Two qubits with XY exchange, and two modes with anisotropic and transverse coupling

With Pauli matrices X, Y, Z and untruncated oscillators a and b, in units of a's quantum,
H = 1.5(Z₁ + Z₂) + 0.5(X₁X₂ + Y₁Y₂) + a†a + b†b + [(0.5(X₁ + X₂) − 0.25i(Y₁ + Y₂))a† + h.c.] + 0.4(X₁ + X₂)(b + b†).
Bound the ground energy E from below, by sums of squares and by constraints on the ground state's moments.

Bounds are rounded outwards (lower ones down, upper ones up). Gaps and percentages come from the printed numbers, unless stated otherwise.

H is real and commutes with Z₁Z₂(−1)^(a†a + b†b) and the relabelling (2 → 1, 1 → 2). A Ritz state with up to 10 quanta gives E ≤ −3.1326666, which is S ≈ 0.133 below the uncoupled level at −3.000. Dropping the squares A†A with A = 0.5(X₁ + X₂) − 0.25i(Y₁ + Y₂) + a and A†A with A = 0.4(X₁ + X₂) + b leaves −0.945 + 1.25(Z₁ + Z₂) − 0.32X₁X₂ + 0.375Y₁Y₂, so E ≥ −3.5399, a gap of 3.1 S.

Any other squares A†A may be dropped too, if what remains acts on the qubits alone. Letting A combine a, a†, b, b† and qubit operators of the same symmetry gives −3.1377, closing 99% of that gap. Further terms in A, the best pair first, with the runners-up in brackets:
Z₁Z₂a and Z₁Z₂a†: −3.1347, 99.5% closed (in their place, the pair with Z₁Z₂b would reach about −3.1350 and that with Y₁Y₂b −3.1364).

Pruned and rounded, such a certificate is H = R + Σ Qᵢⱼvᵢ†vⱼ, with Q positive semidefinite and given by its lower triangle:
v = (X₁ + X₂, i(Y₁ + Y₂), a, a†, b, b†),
Q = [0.531; −0.496, 0.479; 0.411, −0.352, 0.958; 0.089, −0.102, 0, 0.042; 0.25, −0.156, −0.048, −0.047, 0.936; 0.15, −0.156, 0.047, 0.048, 0, 0.064].
Expanding reproduces H's terms with oscillators, here up to adjoints and relabelling:
X₁a: 0.411 + 0.089 = 0.5
iY₁a: 0.352 − 0.102 = 0.25
X₁b: 0.25 + 0.15 = 0.4
a†a: 0.958 + 0.042 = 1
b†b: 0.936 + 0.064 = 1
iY₁b: 0.156 − 0.156 = 0
ab: 0.047 − 0.047 = 0
b†a: −0.048 + 0.048 = 0
What remains is R = −2.126 + 0.508(Z₁ + Z₂) − 0.562X₁X₂ − 0.458Y₁Y₂, whose lowest eigenvalue gives E ≥ −3.148. This short version closes 96% of the first gap.

Allowing every A that is linear in the oscillators is the same as minimizing ⟨H⟩ over moments of degree 2 with all ⟨A†A⟩ ≥ 0, and gives −3.132706. An eigenstate also has ⟨[H, O]⟩ = 0, which that optimum violates. For example, with shares from unrounded bounds:
[H, X₁b] = −0.4 − 0.4X₁X₂ − X₁b + 3iY₁b − iZ₁Y₂b + 0.5(Z₁ab − Z₁a†b) has the mean 2.1e-4. Imposed alone, it closes under 1% of what is left.
[H, iY₁Z₂a] = −0.25Z₂ + 0.25iY₁X₂ + 0.5(Y₁Y₂ − Z₁Z₂) − X₂a + 3X₁Z₂a − iY₁Z₂a − 0.5i(Y₁X₂a² − Y₁X₂a†a) + Y₁Y₂a² + Y₁Y₂a†a − Z₁Z₂a² − Z₁Z₂a†a + 0.8(Y₁Y₂ab + Y₁Y₂b†a − Z₁Z₂ab − Z₁Z₂b†a) has the mean 2.0e-4. Imposed alone, it closes under 1% of what is left.
A ground state has ⟨O†[H, O]⟩ ≥ 0 as well, since O cannot lower its energy. The cases that limit the fourth moments are
O = a²: ⟨X₁a†²a + X₂a†²a − 0.5i(Y₁a†²a + Y₂a†²a) + 2a†²a²⟩ ≤ 0.
O = ab: ⟨0.4(X₁a†b†a + X₂a†b†a) + 0.5(X₁a†b†b + X₂a†b†b) − 0.25i(Y₁a†b†b + Y₂a†b†b) + 2a†b†ab⟩ ≤ 0.
O = b²: ⟨0.8(X₁b†²b + X₂b†²b) + 2b†²b²⟩ ≤ 0.

In the table O runs over the products whose commutator fits the degree, and ⟨Oᵢ†[H, Oⱼ]⟩ is a positive matrix. A row keeps the bound from a subset of its constraints if that came out higher.
constraints | moments | lower bound | gap/S | time
degree 2: squares | 46 | −3.132706 | 3.0e-4 | 20 ms
and [H, O] | 46 | −3.132690 | 1.8e-4 | 20 ms
and O†[H, O] | 46 | −3.132690 | 1.8e-4 | 50 ms
degree 4: squares alone | 197 | −3.132706 | 3.0e-4 | 0.1 s
and O†[H, O] for O = a², ab, b² | 197 | −3.1326735 | 5.2e-5 | 0.2 s
and [H, O] | 197 | −3.1326696 | 2.3e-5 | 0.2 s
and O†[H, O] | 197 | −3.1326696* | 2.3e-5 | 0.6 s
*Proved, but the solver was too inaccurate to tell whether these constraints give more.
Squares of degree 4 alone gain nothing, as their quartic terms cannot cancel. The solver's residuals are bounded with the ground state's ‖aᵏψ‖ ≤ 1.5ᵏ and ‖bᵏψ‖ ≤ 0.8ᵏ, which follow from taking those powers for O. Maximizing ⟨H⟩ under the last row's constraints gives E ≤ −3.132655 with no trial state.

With ⟨H⟩ held below the Ritz bound, the sixth row encloses these moments of the equal mixture of ground states:
moment | first row's optimum (uncertified) | proved
⟨Z₁⟩ | −0.956 | [−0.9558, −0.9557]
⟨X₁X₂⟩ | 0.118 | [0.1177, 0.1178]
⟨Y₁Y₂⟩ | −0.039 | [−0.0389, −0.0388]
⟨X₁a⟩ | −0.124 | [−0.1239, −0.1238]
⟨iY₁a⟩ | 0.062 | [0.0622, 0.0623]
⟨X₁b⟩ | −0.143 | [−0.1434, −0.1432]
⟨a²⟩ | 0.155 | [0.1549, 0.1550]
⟨a†a⟩ | 0.055 | [0.0551, 0.0552]
⟨b†b⟩ | 0.055 | [0.0546, 0.0547]